A spin glass with unequal bonds on the triangular tube, repeating every 21 sites

The infinite triangular tube has sites (0,0,0), (0,1,0), (0,0,1), repeated with period (1,0,0), with metric R² = x² + y² + yz + z². Spins σ = ±1 have H = −Σ J σσ′, with bonds on the pairs at R² = 1. The couplings have period (7,0,0). A cell's sites are a (0,0,0), b (1,0,0), c (2,0,0), d (3,0,0), e (4,0,0), f (5,0,0), g (6,0,0), h (0,1,0), i (1,1,0), j (2,1,0), k (3,1,0), l (4,1,0), m (5,1,0), n (6,1,0), o (0,0,1), p (1,0,1), q (2,0,1), r (3,0,1), s (4,0,1), t (5,0,1), u (6,0,1). Two letters name a bond, which may cross into the next cell. Unless listed, J = 1.

Sample 1: J = −1 on ah, bc, cq, dr, ef, el, gn, ho, ip, op; J = −2 on bi, nu; J = 2 on ag, ao, bp, cd, fg, jq, kl, lm, ou, rs; J = −3 on es, gu; J = 3 on dk, ft, hn, qr, st.
Sample 2: J = −1 on de, gu, jq, lm; J = −2 on ab, ip, tu; J = 2 on ag, es, fg, gn, hn, ou, pq; J = −3 on dr, hi; J = 3 on ah, cd, cj, cq, ho, kl, mt, st.
Sample 3: J = −1 on bi, cd, cq, es, fm, gu, jq, kr, ls, mn, pq, tu; J = −2 on ab; J = 2 on cj, ef, gn, hi, mt, rs; J = −3 on ao, ft, ho, ij, op; J = 3 on ag, ah, bp, lm, nu, st.
Sample 4: J = −1 on bp; J = −2 on ag, cj; J = 2 on ao, cd, cq, ho, mn, ou, qr, st; J = −3 on el, hi, ls; J = 3 on bc, dk, dr, ef, fg, hn, jq, lm, nu, op, tu.

Bound each sample's ground-state energy per cell, E₀, over all configurations of the infinite lattice.

Per cell, E = −S + 2W, where S is the sum of the strengths |J|, and W is that sum over the broken (positive) terms. A loop with a negative product of J is frustrated: it must break a bond. If such loops are weighted so that those through each term add to at most its strength, their total weight is at most W. Those tried here repeat no letter, and loops must close in the infinite lattice.

Sample 1 has S = 68. Its shortest candidates have 3 terms (cjq, dkr, gnu), and the best weights give W ≥ 3. Breaking cj, dr, gn in every cell would pay for these, but gives abpo no break. Allowing up to 4, 5 terms (11, 33 candidates) gives 8, 9.
The certificate puts weight 1 on cjq, dkr, gnu, abpo, aguo, delk, ijqp, mnut, aguoh. So E₀ ≥ −68 + 2·9 = −50.
Setting σ = −1 only on a, b, e, o, p, u breaks ag, cq, de, dr, gn, op, pq, tu, so W = 9 and E₀ = −50. The shortest loops proved 33% of W. A ground state can break terms with spare strength only at zero density, and here these are bc, bi, bp, cd, dk, ef, es, fg, fm, ft, hi, hn, jk, kl, lm, ls, qr, rs, st.

Sample 2 has S = 72. Its shortest candidates have 3 terms (bip, cjq, dkr, gnu), and the best weights give W ≥ 4. Breaking bi, dk, gu, jq in every cell would pay for these, but gives abpo no break. Allowing up to 4, 5, 6 terms (12, 36, 58 candidates) gives 7, 9, 10.
The certificate puts weight 1 on bip, cjq, cdrq, delk, lmts, mnut, aguoh, cjipq, cdrkj, agftuo. So E₀ ≥ −72 + 2·10 = −52.
Setting σ = +1 only on b, c, d, i, j, u breaks bp, cq, dk, jk, lm, nu, ou, so W = 10 and E₀ = −52. The shortest loops proved 40% of W. Strength is spare on ab, ah, bc, cd, dr, ef, es, fg, fm, gn, hi, hn, ho, kl, mt, op, pq, rs, st.

Sample 3 has S = 71. Its shortest candidates have 3 terms (bip, dkr, gnu), and the best weights give W ≥ 3. Breaking bi, dk, gu in every cell would pay for these, but gives abpo no break. Allowing up to 4, 5, 6 terms (11, 33, 63 candidates) gives 9, 10, 11.
The certificate puts weight 2 on abpo; 1 on bip, gnu, cdkj, desr, efml, hnuo, lmts, hijqpo, klmtsr. So E₀ ≥ −71 + 2·11 = −49.
Setting σ = +1 only on b, c, j, k, l, m, o, s, t breaks bp, dk, el, gu, ls, ou, pq, rs, so W = 11 and E₀ = −49. The shortest loops proved 27% of W. Strength is spare on ag, ah, ao, bc, cj, cq, ef, fg, ft, gn, hi, ho, ij, mn, nu, qr, st, tu.

Sample 4 has S = 80. Its shortest candidates have 3 terms (bip, cjq), and the best weights give W ≥ 3. Breaking bi, cj in every cell would pay for these, but gives abpo no break. Allowing up to 4, 5, 6 terms (14, 34, 52 candidates) gives 9, 10, 11.
The certificate puts weight 2 on cjq; 1 on abpo, aguo, agnh, delk, efml, hipo, lmts, hijqpo, lmnuts. So E₀ ≥ −80 + 2·11 = −58.
Setting σ = −1 only on a, h, l, o, p, and reversing all spins with each step of (7,0,0), breaks ab, ag, cj, ip, kl, lm, pq, so W = 11 and E₀ = −58. The shortest loops proved 27% of W. Strength is spare on bc, bi, cd, dk, dr, ef, el, es, fg, ft, hi, hn, jk, kr, ls, mn, nu, ou, qr, rs, tu.

All this took 0.2 s, with the cell's loops already listed.